Ground-state bootstrap of three planar rotors with cosine coupling

The angles φⱼ have period 2π, and nⱼ = −i ∂/∂φⱼ has no cut-off. H = n₁² + n₂² + n₃² + V, with
  V = −4 cos 2φ₁ − 2 cos(φ₁ + φ₃) − 4 cos 2φ₂ − 4 cos(φ₂ + φ₃) − 4 cos 2φ₃.
Bound the ground energy E₀ on both sides.

Bounds are rounded outwards (lower ones down, upper ones up). Gaps and growth factors come from the printed numbers.

The ground state is invariant under (φ₁, φ₂, φ₃) → (−φ₁, −φ₂, −φ₃) and (φ₁, φ₂, φ₃) → (φ₁ + π, φ₂ + π, φ₃ + π). For an angle θ, write i[H, θ] = 2κm with [θ, m] = i, and V′ = i[m, V]. The stationarity of m sin tθ is the recursion 2κt⟨m cos tθ m⟩ = ⟨V′ sin tθ⟩ − ½κt³⟨cos tθ⟩. For instance, at t = 1:
  θ = 2φ₁: κ = 4, m = 0.5n₁, V′ = 4 sin 2φ₁ + sin(φ₁ + φ₃)
    ⟨m cos θ m⟩ = (4 − 4⟨cos 2φ₁⟩ + ⟨cos(φ₁ − φ₃)⟩ − 4⟨cos 4φ₁⟩ − ⟨cos(3φ₁ + φ₃)⟩)/16
  θ = φ₁ + φ₃: κ = 2, m = 0.5n₁ + 0.5n₃, V′ = 4 sin 2φ₁ + 2 sin(φ₁ + φ₃) + 2 sin(φ₂ + φ₃) + 4 sin 2φ₃
    ⟨m cos θ m⟩ = 0.25 − 0.25⟨cos(φ₁ + φ₃)⟩ + ⟨cos(φ₁ − φ₃)⟩ + 0.25⟨cos(φ₁ − φ₂)⟩ − 0.5⟨cos(3φ₁ + φ₃)⟩ − 0.25⟨cos(2φ₁ + 2φ₃)⟩ − 0.25⟨cos(φ₁ + φ₂ + 2φ₃)⟩ − 0.5⟨cos(φ₁ + 3φ₃)⟩
  θ = 2φ₂: κ = 4, m = 0.5n₂, V′ = 4 sin 2φ₂ + 2 sin(φ₂ + φ₃)
    ⟨m cos θ m⟩ = 0.25 − 0.25⟨cos 2φ₂⟩ + 0.125⟨cos(φ₂ − φ₃)⟩ − 0.25⟨cos 4φ₂⟩ − 0.125⟨cos(3φ₂ + φ₃)⟩

For a real periodic F, H is the local energy ε = (H exp F)/exp F plus a positive form in the operators ∂ⱼ − ∂ⱼF. Take
  F = 0.6 cos 2φ₁ + 0.2 cos(φ₁ + φ₃) + 0.6 cos 2φ₂ + 0.3 cos(φ₂ + φ₃) + 0.6 cos 2φ₃
  ∂₁F = −1.2 sin 2φ₁ − 0.2 sin(φ₁ + φ₃)
  ∂₂F = −1.2 sin 2φ₂ − 0.3 sin(φ₂ + φ₃)
  ∂₃F = −0.2 sin(φ₁ + φ₃) − 0.3 sin(φ₂ + φ₃) − 1.2 sin 2φ₃
  ε = −2.29 − 1.6 cos 2φ₁ − 1.6 cos(φ₁ + φ₃) − 0.48 cos(φ₁ − φ₃) − 0.06 cos(φ₁ − φ₂) − 1.6 cos 2φ₂ − 3.4 cos(φ₂ + φ₃) − 0.72 cos(φ₂ − φ₃) − 1.6 cos 2φ₃ + 0.72 cos 4φ₁ + 0.24 cos(3φ₁ + φ₃) + 0.04 cos(2φ₁ + 2φ₃) + 0.06 cos(φ₁ + φ₂ + 2φ₃) + 0.24 cos(φ₁ + 3φ₃) + 0.72 cos 4φ₂ + 0.36 cos(3φ₂ + φ₃) + 0.09 cos(2φ₂ + 2φ₃) + 0.36 cos(φ₂ + 3φ₃) + 0.72 cos 4φ₃
A sum of squares proves ε ≥ −10.7, so E₀ ≥ −10.7.

At level L, an operator O combines products of up to L of V's exponentials, and of up to L − 1 with one nⱼ. Every state has ⟨O†O⟩ ≥ 0, and the ground state is stationary and has ⟨O†[H, O]⟩ ≥ 0 too. The least and greatest ⟨H⟩ that they allow bound E₀, by exactly checked semidefinite duals. The gap is from the lower bound to the best trial energy, relative to the zero-point energy, E₀ − min V ≈ 8.70.

L | operators | lower, from ⟨O†O⟩ alone | lower | upper | gap | seconds
1 | 14 | −10.02 | −9.91 | none | 0.070 | 0.1
2 | 86 | −9.317 | −9.3068 | −0.01 | 8.9×10⁻⁴ | 34

Trial states give E₀ ≤ −9.254 (a product state) and E₀ ≤ −9.2991 (all |nⱼ| ≤ 9). With constraints left out at level 2:

restriction | lower | distance from the best trial energy grows by
only multiples of one term's angle | −9.332 | ×4.3
no new operator uses 2φ₁ | −9.331 | ×4.1
no new operator uses 2φ₃ | −9.315 | ×2.1

The constraints bound other means too. The last two columns are uncertified.

mean of | certified at level 2, with ⟨H⟩ ≤ the trial energy | an optimum of ⟨O†O⟩ ≥ 0 at level 1 | product state
cos(φ₁ + φ₃) | [0.824, 0.835] | 0.82 | 0.83
cos(φ₂ + φ₃) | [0.8434, 0.8478] | 0.85 | 0.83
cos 2φ₁ | [0.6610, 0.6685] | 0.68 | 0.67
cos 2φ₂ | [0.6800, 0.6845] | 0.70 | 0.69

Second-order perturbation theory gives −11.00, which is provably too low. The harmonic approximation min V + ½Σω, with min V ≈ −18 and ω ≈ 5.66, 6.09, 7.14, gives −8.555, which is provably too high.